Proving Temple's hypothesis for ¹Σ⁺, ³Σ⁺ and ³Π in BeH₂⁴⁺ (line with spacings R and 2R, R = 1.25 bohr)

Two electrons move in the continuum around fixed nuclei: Be, H(1) and H(2) lie on a line in that order, with spacings R and 2R, where R = 1.25. In atomic units Ĥ = h₁ + h₂ + 1/r₁₂, with h = −∇²/2 − 4/r_Be − 1/r_H(1) − 1/r_H(2). Energies omit the nuclear repulsion, 4/1.25 + 1/2.5 + 4/3.75 ≈ 4.667. The point group is C∞v, of whose rotations about the z axis only multiples of 45° are used to sort the states. In each of the sectors ¹Σ⁺ (totally symmetric), ³Σ⁺ and ³Π (transforming like x), the levels are E₀ ≤ E₁ ≤ …, with each multiplet counted once. How much repulsion must a bound on E₁ keep for Temple's inequality to bound E₀?

Bounds are rounded outwards (lower ones and ρ down, upper ones up). Gaps and widths come from the printed numbers, and the gaps are rounded up.

For a normalized ψ of K symmetrized correlated Gaussians, λ = ⟨Ĥ⟩ is an upper bound and r = (Ĥ − λ)ψ is the residual. If λ < ρ ≤ E₁, then (Ĥ − E₀)(Ĥ − ρ) ≥ 0, which gives Temple's E₀ ≥ λ − ‖r‖²/(ρ − λ). Even with half its kinetic energy, h is certified to stay above −18.5. So with T the electrons' kinetic energy and any s > 0, Ĥ + c ≥ (T + s)/2 for c = 37 + s/2. Dividing the product by Ĥ + c discounts the residual's short wavelengths, and gives the weighted bound E₀ ≥ λ − μ(ρ + c)/(ρ − λ) for a certified μ ≥ 2⟨r|(T + s)⁻¹|r⟩. Both norms are rounded up far enough to cover the rounding of λ.

The states of h below −0.799 are counted by the eigenvalues above 1 of its Birman–Schwinger kernel. Expanding that in 1950 Sturmians, with a bound on the rest, shows that eigenvalue number 33 is at most 0.984, so there are only 32: 12×σ + 6×π + 3×δ + φ. Gaussian orbitals |i⟩ approximate those, and 3×π + 7×σ + δ more, marked °, allow for correlation. Bounds on their residuals prove h ≥ Σ eᵢ|i⟩⟨i| − 0.799(1 − P), where P projects on all 47. These are the main ones used below, with their radius about the centre of charge, their mean inverse distance from each kind of centre (which shows where they sit) and their e:

orbital | √⟨r²⟩ | ⟨1/r_Be⟩ | ⟨1/r_H(1)⟩ | ⟨1/r_H(2)⟩ | e
1σ | 0.928 | 4.00 | 0.81 | 0.27 | −9.074
2σ | 0.992 | 1.03 | 1.51 | 0.36 | −3.612
1π | 1.44 | 1.05 | 0.70 | 0.27 | −2.935
3σ | 1.94 | 1.05 | 0.51 | 0.23 | −2.716
4σ | 2.4 | 0.49 | 0.62 | 0.82 | −2.111
2π | 2.2 | 0.55 | 0.59 | 0.36 | −1.743
5σ | 2.4 | 0.55 | 0.71 | 0.36 | −1.733
6σ | 2.9 | 0.48 | 0.52 | 0.77 | −1.513
3π | 3.0 | 0.50 | 0.41 | 0.22 | −1.467
7σ | 3.6 | 0.49 | 0.32 | 0.18 | −1.359
4π | 3.4 | 0.35 | 0.37 | 0.43 | −1.169
5π | 4.1 | 0.32 | 0.34 | 0.24 | −1.015
12σ | 5.8 | 0.29 | 0.22 | 0.15 | −0.829
7π° | 2.6 | 0.96 | 0.52 | 0.26 | −0.583
13σ° | 2.7 | 0.76 | 0.85 | 0.49 | −0.361
15σ° | 2.7 | 0.84 | 1.36 | 0.29 | −0.080
18σ° | 1.1 | 2.80 | 1.18 | 0.29 | 4.040

Without repulsion a configuration has its bare energy, the sum of its e. A state with an electron outside P is only known to lie above −9.074 − 0.799 = −9.873, a ceiling on every bound from these orbitals. Bazley's projection restores part of the repulsion: by Cauchy–Schwarz, 1/r₁₂ is at least the operator that is (Q r₁₂ Q)⁻¹ on a set Q of configurations and 0 elsewhere, so that replacement lowers every level. A bound is set either by an eigenvalue of the matrix inside Q or by something left outside. Q starts from the lowest two configurations. Each later step adds the lowest one outside if that holds the bound down, and otherwise the one that gains most at that step. The first few give a certificate: with their bare energies D on a diagonal and a rounded matrix M ≥ Q r₁₂ Q, completing squares in D + M⁻¹ − x leaves as many negative ones as there are eigenvalues below x. That is done with the exact M⁻¹ and shown rounded, without terms under 0.0005, and rounding M and x can leave it a little below the table's row for the same configurations. The conclusions use each table's last row, and not these short certificates. Each table also shows how far below λ the two bounds on E₀ fall with that ρ, rounded up.

¹Σ⁺ has 19·20/2 (σ⊗σ) + 9·10/2 (π⊗π) + 4·5/2 (δ⊗δ) + 1·2/2 (φ⊗φ) = 246 configurations. With K = 128 (9.8 s), λ = −15.8041977, ‖r‖² = 1.22, s = 10, c = 42 and μ = 1.67×10⁻⁶.

added to Q | its bare energy | ρ set by | ρ | ρ − λ | Temple gap | weighted gap
nothing |  | 1σ 2σ | −12.686 | 3.1181977 | 0.392 | 0.0000157
(1σ)² | −9.074 − 9.074 = −18.148 | 1σ 2σ | −12.686 | 3.1181977 | 0.392 | 0.0000157
1σ 2σ | −9.074 − 3.612 = −12.686 | Q's matrix | −11.891 | 3.9131977 | 0.312 | 0.0000129
1σ 4σ | −9.074 − 2.111 = −11.185 | Q's matrix | −11.875 | 3.9291977 | 0.311 | 0.0000129
1σ 6σ | −9.074 − 1.513 = −10.587 | Q's matrix | −11.857 | 3.9471977 | 0.310 | 0.0000128
1σ 13σ° | −9.074 − 0.361 = −9.435 | Q's matrix | −11.844 | 3.9601977 | 0.309 | 0.0000128
1σ 18σ° | −9.074 + 4.040 = −5.034 | Q's matrix | −11.831 | 3.9731977 | 0.308 | 0.0000127
all 246 |  | Q's matrix | −11.765 | 4.0391977 | 0.303 | 0.0000126

Dropping the repulsion already gives ρ > λ. For the first three, with x = −11.876:

rows of M | rows of M⁻¹, to four decimals | diagonal of D + M⁻¹ − x
0.549  −0.104  −0.040 | 1.8553  0.1612  0.0446 | −4.4167
−0.104  1.287  −0.324 | 0.1612  0.8140  0.0954 | 0.0040
−0.040  −0.324  2.833 | 0.0446  0.0954  0.3645 | 1.0555

The quadratic form is about −4.417(v₁ − 0.036v₂ − 0.010v₃)² + 1.056(v₃ + 0.092v₂)² + 0.0010v₂². Outside Q nothing is below 1σ 3σ at −11.790, so E₁ ≥ −11.876, against the table's −11.875.

³Σ⁺ has 19·18/2 (σ⊗σ) + 9·8/2 (π⊗π) + 4·3/2 (δ⊗δ) = 213 configurations. With K = 256 (40 s), λ = −11.855451, ‖r‖² = 0.873, s = 10, c = 42 and μ = 3.91×10⁻⁶.

added to Q | its bare energy | ρ set by | ρ | ρ − λ | Temple gap | weighted gap
nothing |  | 1σ 3σ | −11.790 | 0.065451 | 13.4 | 0.001805
1σ 2σ | −9.074 − 3.612 = −12.686 | 1σ 3σ | −11.790 | 0.065451 | 13.4 | 0.001805
1σ 3σ | −9.074 − 2.716 = −11.790 | 1σ 4σ | −11.185 | 0.670451 | 1.31 | 0.000180
1σ 4σ | −9.074 − 2.111 = −11.185 | Q's matrix | −11.085 | 0.770451 | 1.14 | 0.000157
1σ 7σ | −9.074 − 1.359 = −10.433 | Q's matrix | −11.067 | 0.788451 | 1.11 | 0.000154
1σ 15σ° | −9.074 − 0.080 = −9.154 | Q's matrix | −11.061 | 0.794451 | 1.10 | 0.000153
1σ 12σ | −9.074 − 0.829 = −9.903 | Q's matrix | −11.053 | 0.802451 | 1.09 | 0.000151
all 213 |  | Q's matrix | −11.009 | 0.846451 | 1.04 | 0.000144

Dropping the repulsion already gives ρ > λ. For the first three, with x = −11.086:

rows of M | rows of M⁻¹, to four decimals | diagonal of D + M⁻¹ − x
1.345  −0.091  −0.300 | 0.7645  0.0468  0.0801 | −0.8355
−0.091  1.429  0.034 | 0.0468  0.7029  −0.0035 | −0.0011
−0.300  0.034  2.844 | 0.0801  −0.0035  0.3601 | 0.2611

The quadratic form is about −0.835(v₁ − 0.056v₂ − 0.096v₃)² + 0.269(v₃ + 0.004v₂)² + 0.0015v₂². Outside Q nothing is below 1σ 5σ at −10.807, so E₁ ≥ −11.086, against the table's −11.085.

³Π has 19·9 (σ⊗π) + 9·4 (π⊗δ) + 4·1 (δ⊗φ) = 211 configurations. With K = 256 (37 s), λ = −11.13245, ‖r‖² = 2.39, s = 10, c = 42 and μ = 6.25×10⁻⁵. This ψ also reaches ³Φ, which Bazley's bound puts above −9.873.

added to Q | its bare energy | ρ set by | ρ | ρ − λ | Temple gap | weighted gap
nothing |  | 1σ 2π | −10.817 | 0.31545 | 7.58 | 0.00618
1σ 1π | −9.074 − 2.935 = −12.009 | 1σ 2π | −10.817 | 0.31545 | 7.58 | 0.00618
1σ 2π | −9.074 − 1.743 = −10.817 | 1σ 3π | −10.541 | 0.59145 | 4.05 | 0.00333
1σ 3π | −9.074 − 1.467 = −10.541 | Q's matrix | −10.371 | 0.76145 | 3.14 | 0.00260
1σ 7π° | −9.074 − 0.583 = −9.657 | Q's matrix | −10.364 | 0.76845 | 3.12 | 0.00258
1σ 4π | −9.074 − 1.169 = −10.243 | Q's matrix | −10.356 | 0.77645 | 3.08 | 0.00255
1σ 5π | −9.074 − 1.015 = −10.089 | Q's matrix | −10.350 | 0.78245 | 3.06 | 0.00253
all 211 |  | Q's matrix | −10.339 | 0.79345 | 3.02 | 0.00250

Dropping the repulsion already gives ρ > λ. For the first three, with x = −10.371:

rows of M | rows of M⁻¹, to four decimals | diagonal of D + M⁻¹ − x
1.282  −0.224  −0.315 | 0.8145  0.0699  0.0905 | −0.8235
−0.224  2.308  0.233 | 0.0699  0.4431  −0.0306 | −0.0029
−0.315  0.233  2.656 | 0.0905  −0.0306  0.3899 | 0.2199

The quadratic form is about −0.824(v₁ − 0.085v₂ − 0.110v₃)² + 0.230(v₃ − 0.100v₂)² + 0.0008v₂². Outside Q nothing is below 1σ 4π at −10.243, so E₁ ≥ −10.371.

Below, E₀ is enclosed by λ and the smallest gap. Separate Ritz calculations bound E₁ from above. The width of E₀'s enclosure is given relative to the ionization energy (the ion's ground energy, from a separate trial function, less this level's upper bound: −9.072 + 15.804 = 6.732 for ¹Σ⁺, −9.072 + 11.855 = 2.783 for ³Σ⁺, −9.072 + 11.132 = 2.060 for ³Π).

sector | leading configurations of E₀ → E₁ (uncertified) | E₀ | width | E₁ | E₁ − E₀
¹Σ⁺ | (1σ)² (98%) → 1σ 2σ (94%) | [−15.8042103, −15.8041977] | 0.00019% | [−11.765, −11.738] | [4.039, 4.067]
³Σ⁺ | 1σ 2σ (97%) → 1σ 3σ (95%) | [−11.855595, −11.855451] | 0.0052% | [−11.009, −11.000] | [0.846, 0.856]
³Π | 1σ 1π (95%) → 1σ 2π (89%) | [−11.13495, −11.13245] | 0.12% | [−10.339, −10.325] | [0.793, 0.810]

The second Ritz value of ψ's Gaussians, −11.685 in ¹Σ⁺ and −10.317 in ³Π, is above E₁ and would be a false ρ. The lowest triplet is ³Σ⁺, as the same methods give ³Π ≥ −11.13495, ³Δ ≥ −10.177 and at least −9.873 in every other sector.